Two electrons in an elliptic quantum dot

Two electrons in a trap with frequencies 1 and 2 have the relative Hamiltonian H = p² + ¼[x² + 4y²] + λ/r on ℝ², in oscillator units, with λ = 4. E₁ ≤ E₂ ≤ … are its singlet levels that are odd in x and odd in y.

Bounds, including ρ, are rounded outwards (lower ones down, upper ones up). Gaps come from the printed numbers.

At λ = 0, the levels (i + ½) + 2(j + ½), with i odd and j odd, begin with 4.5 at (1, 1), 6.5 at (3, 1), 8.5 at (1, 3), 8.5 at (5, 1) and 10.5 at (3, 3). The tangent 4/r ≥ 6/2.46 − 2r²/2.46³ takes 0.53738 off each squared trap frequency, leaving modes 0.6802 and 1.8608. So E₁ ≥ 6.250 from 2.4390 + 1.5 × 0.6802 + 1.5 × 1.8608 and E₂ ≥ 7.610 from 2.4390 + 3.5 × 0.6802 + 1.5 × 1.8608.

Trial functions are rᵏ sin lθ exp(−0.35r²), with θ the angle from the x axis and |l| ≤ k ≤ D. H sends rᵏ to (l² − k²)rᵏ⁻² + λrᵏ⁻¹ + (1.4k + 1.4)rᵏ + (0.51 − 0.75 cos²θ)rᵏ⁺², and between l = 2, 4 and 6, cos²θ has diagonal 1/2, 1/2, 1/2 and couplings 1/4 and 1/4.

Levels rise with λ, and if Eₙ₊₁ ≥ ρ, a state with mean η < ρ and variance σ² proves Eₙ ≥ η − σ²/(ρ − η). So start from E₅ ≥ 10.5, and raise λ while the Ritz value of E₄ (D = 28) stays under that.
λ | Ritz values just below η | η − σ²/(ρ − η) | from here on
4 | 6.50, 8.20, 9.97 | 10.2929 − (2.4×10⁻¹¹)/(10.5 − 10.2929) | E₄ ≥ 10.292

At λ = 4, take ρ = 10.292. On the lowest three Ritz vectors, each negative eigenvalue μ of H − ρ against (H − ρ)² gives one of Lehmann's lower bounds ρ + 1/μ, from E₃ down. E₁'s gap is relative to its Coulomb shift 2.00.
D | functions | E₃ | E₂ | E₁ | σ² for E₁ | gap | time
4 | 4 | [7.71, 10.93] | [6.43, 9.01] | ≤ 6.577 | 0.30 | – | 7 ms
6 | 9 | [8.03, 10.35] | [6.49, 8.37] | ≤ 6.509 | 0.056 | – | 8 ms
8 | 16 | [8.24, 10.15] | [6.50, 8.23] | [6.18, 6.51] | 0.0068 | 17% | 10 ms
12 | 36 | [9.81, 9.98] | [8.1979, 8.1995] | [6.499991, 6.500003] | 4.3×10⁻⁵ | 0.00060% | 20 ms
16 | 64 | [9.9664, 9.9686] | [8.1991661, 8.1991747] | [6.499999967, 6.500000008] | 1.5×10⁻⁷ | 2.1×10⁻⁶% | 30 ms
For E₁ alone, ρ = 7.610 would have served too. E₁'s trial state has weights 0.8190, 0.1641, 0.0157, 0.0011 in l = 2, 4, 6, 8, and under 0.0001 in each other l.